Which solvable potential comes closest to a Cornell potential with a softened coupling for bottom–charm mesons?

In the continuum in three dimensions, H = −0.4∇² + V(r), in GeV and GeV⁻¹, for a reduced mass of 1.25, with V(r) = −0.6(1 − e^(−4r))/r + 0.16r. With n radial nodes, bound the levels (n = 0, ℓ = 0), (n = 1, ℓ = 0), (n = 0, ℓ = 2) and (n = 2, ℓ = 0) by pointwise comparison with solvable potentials. Errors, in brackets, are relative to the kinetic energy.

Bounds are rounded outwards (lower ones down, upper ones up). Errors and the gap come from the printed numbers.

Let U be V plus the centrifugal term. If U − W ≥ c everywhere, min–max puts each level above c plus W's level, and U − W ≤ c puts it below. Each c is proved in interval arithmetic, for rounded parameters. Only some of the forms tried are listed. On each side the last is the best, leaving aside any that barely improves on a simpler one. Errors are measured from the middle of the node count's interval.

For n = 0, ℓ = 0, U = −0.6(1 − e^(−4r))/r + 0.16r, and a validated node count gives 0.0826 < E < 0.0827, with a kinetic energy near 0.338.
- The Coulomb form, W = 0.4[s(s − 1)/r² − b/r], has the level 0.4[−b²/(2n + 2s)²]. With s = 1 and b = 1.86: W = −0.744/r and U − W ≥ 0.3135, tightest at r ≈ 1.1. Adding 0.4[−(1.86/2)²] ≈ −0.3460 gives E ≥ −0.033 (34%).
- The Pöschl–Teller form, W = 0.4[α²s(s − 1)/sinh²(αr) − α²b(b + 1) sech²(αr)], has the level 0.4[−α²(b − s − 2n)²] if b > s + 2n. With α = 0.79, s = 0.85 and b = 1.69: W = −0.0318291/sinh²(0.79r) − 1.134888404 sech²(0.79r) and U − W ≥ 0.1991, tightest at r ≈ 0.43 and 1.8. Adding 0.4[−(0.79·0.84)²] ≈ −0.17615 gives E ≥ 0.022 (18%).
- From below, the search found no gain from moving s away from 1 in the Coulomb form.
- The oscillator form, W = 0.4[s(s − 1)/r² + b²r²], has the level 0.4[b(4n + 2s + 1)]. With s = 1 and b = 0.52: W = 0.10816r² and U − W ≤ −0.3931, tightest at r ≈ 1.7. Adding 0.4[0.52·3] ≈ 0.6240 gives E ≤ 0.231 (44%).
- The trigonometric Rosen–Morse form, W = 0.4[s(s − 1)α²/sin²(αr) − bα cot(αr)], has the level 0.4[−b²/(2n + 2s)² + α²(n + s)²] inside a wall at π/α. With α = 0.59, s = 1.22 and b = 2.02: W = 0.037372016/sin²(0.59r) − 0.47672 cot(0.59r) and U − W ≤ 0.1729, tightest at r ≈ 2.1. Adding 0.4[0.7198² − (2.02/2.44)²] ≈ −0.0669 gives E ≤ 0.106 (6.9%).
- From above, the search found no gain from moving s away from 1 in the oscillator form.
The gap is 25%. This is how far the two best curves lie from U:
r | 0.35 | 0.76 | 1.4 | 2.3 | 3.4
probability inside r | 2% | 15% | 49% | 85% | 98%
Pöschl–Teller, below | 0.024 | 0.056 | 0.019 | 0.025 | 0.190
trigonometric Rosen–Morse, above | 0.022 | 0.011 | 0.006 | 0.001 | 0.072

For n = 1, ℓ = 0, U = −0.6(1 − e^(−4r))/r + 0.16r, and a validated node count gives 0.6280 < E < 0.6281, with a kinetic energy near 0.381.
- Coulomb, with s = 1 and b = 3.52: W = −1.408/r and U − W ≥ 0.7191, tightest at r ≈ 2.3. Adding 0.4[−(3.52/4)²] ≈ −0.3098 gives E ≥ 0.409 (57%).
- Pöschl–Teller, with α = 0.4, s = 0.78 and b = 4.3: W = −0.0109824/sinh²(0.4r) − 1.45856 sech²(0.4r) and U − W ≥ 0.7055, tightest at r ≈ 0.44 and 3.7. Adding 0.4[−(0.4·1.52)²] ≈ −0.1479 gives E ≥ 0.557 (19%).
- Oscillator, with s = 1 and b = 0.266: W = 0.0283024r² and U − W ≤ 0.0426, tightest at r ≈ 3.6. Adding 0.4[0.266·7] ≈ 0.7448 gives E ≤ 0.788 (42%).
- Trigonometric Rosen–Morse, with α = 0.42, s = 1.35 and b = 2.69: W = 0.0333396/sin²(0.42r) − 0.45192 cot(0.42r) and U − W ≤ 0.4068, tightest at r ≈ 0.61 and 4.1. Adding 0.4[0.987² − (2.69/4.7)²] ≈ 0.2586 gives E ≤ 0.666 (10%).

For n = 0, ℓ = 2, U = −0.6(1 − e^(−4r))/r + 0.16r + 2.4/r², and a validated node count gives 0.74196 < E < 0.74197, with a kinetic energy near 0.374.
- Coulomb, with s = 3 and b = 5.6: W = 2.4/r² − 2.24/r and U − W ≥ 1.0245, tightest at r ≈ 3.2. Adding 0.4[−(5.6/6)²] ≈ −0.3484 gives E ≥ 0.676 (18%).
- Pöschl–Teller, with α = 0.18, s = 2.61 and b = 9.45: W = 0.054459216/sinh²(0.18r) − 1.2798324 sech²(0.18r) and U − W ≥ 1.34386, tightest at r ≈ 2.2 and 4.2. Adding 0.4[−(0.18·6.84)²] ≈ −0.60634 gives E ≥ 0.7375 (1.2%).
- Oscillator, with s = 3 and b = 0.268: W = 2.4/r² + 0.0287296r² and U − W ≤ 0.037, tightest at r ≈ 3.6. Adding 0.4[0.268·7] ≈ 0.7504 gives E ≤ 0.788 (12%).
- Trigonometric Rosen–Morse, with α = 0.29, s = 3.53 and b = 5.24: W = 0.300435476/sin²(0.29r) − 0.60784 cot(0.29r) and U − W ≤ 0.54808, tightest at r ≈ 2.2 and 4.4. Adding 0.4[1.0237² − (5.24/7.06)²] ≈ 0.19883 gives E ≤ 0.7470 (1.3%).

For n = 2, ℓ = 0, U = −0.6(1 − e^(−4r))/r + 0.16r, and a validated node count gives 0.9962 < E < 0.9963, with a kinetic energy near 0.462.
- Coulomb, with s = 1 and b = 5.6: W = −2.24/r and U − W ≥ 1.0245, tightest at r ≈ 3.2. Adding 0.4[−(5.6/6)²] ≈ −0.3484 gives E ≥ 0.676 (69%).
- Pöschl–Teller, with α = 0.27, s = 0.74 and b = 7.36: W = −0.005610384/sinh²(0.27r) − 1.794203136 sech²(0.27r) and U − W ≥ 1.1031, tightest at r ≈ 0.46 and 5.2. Adding 0.4[−(0.27·2.62)²] ≈ −0.2002 gives E ≥ 0.902 (20%).
- Oscillator, with s = 1 and b = 0.213: W = 0.0181476r² and U − W ≤ 0.2264, tightest at r ≈ 5.1. Adding 0.4[0.213·11] ≈ 0.9372 gives E ≤ 1.164 (36%).
- Trigonometric Rosen–Morse, with α = 0.33, s = 1.49 and b = 3.43: W = 0.031803156/sin²(0.33r) − 0.45276 cot(0.33r) and U − W ≤ 0.627, tightest at r ≈ 0.67 and 5.8. Adding 0.4[1.1517² − (3.43/6.98)²] ≈ 0.4340 gives E ≤ 1.061 (14%).

By these comparisons, the step from (n = 1, ℓ = 0) up to (n = 0, ℓ = 2) is between 0.07 and 0.19, which proves their order.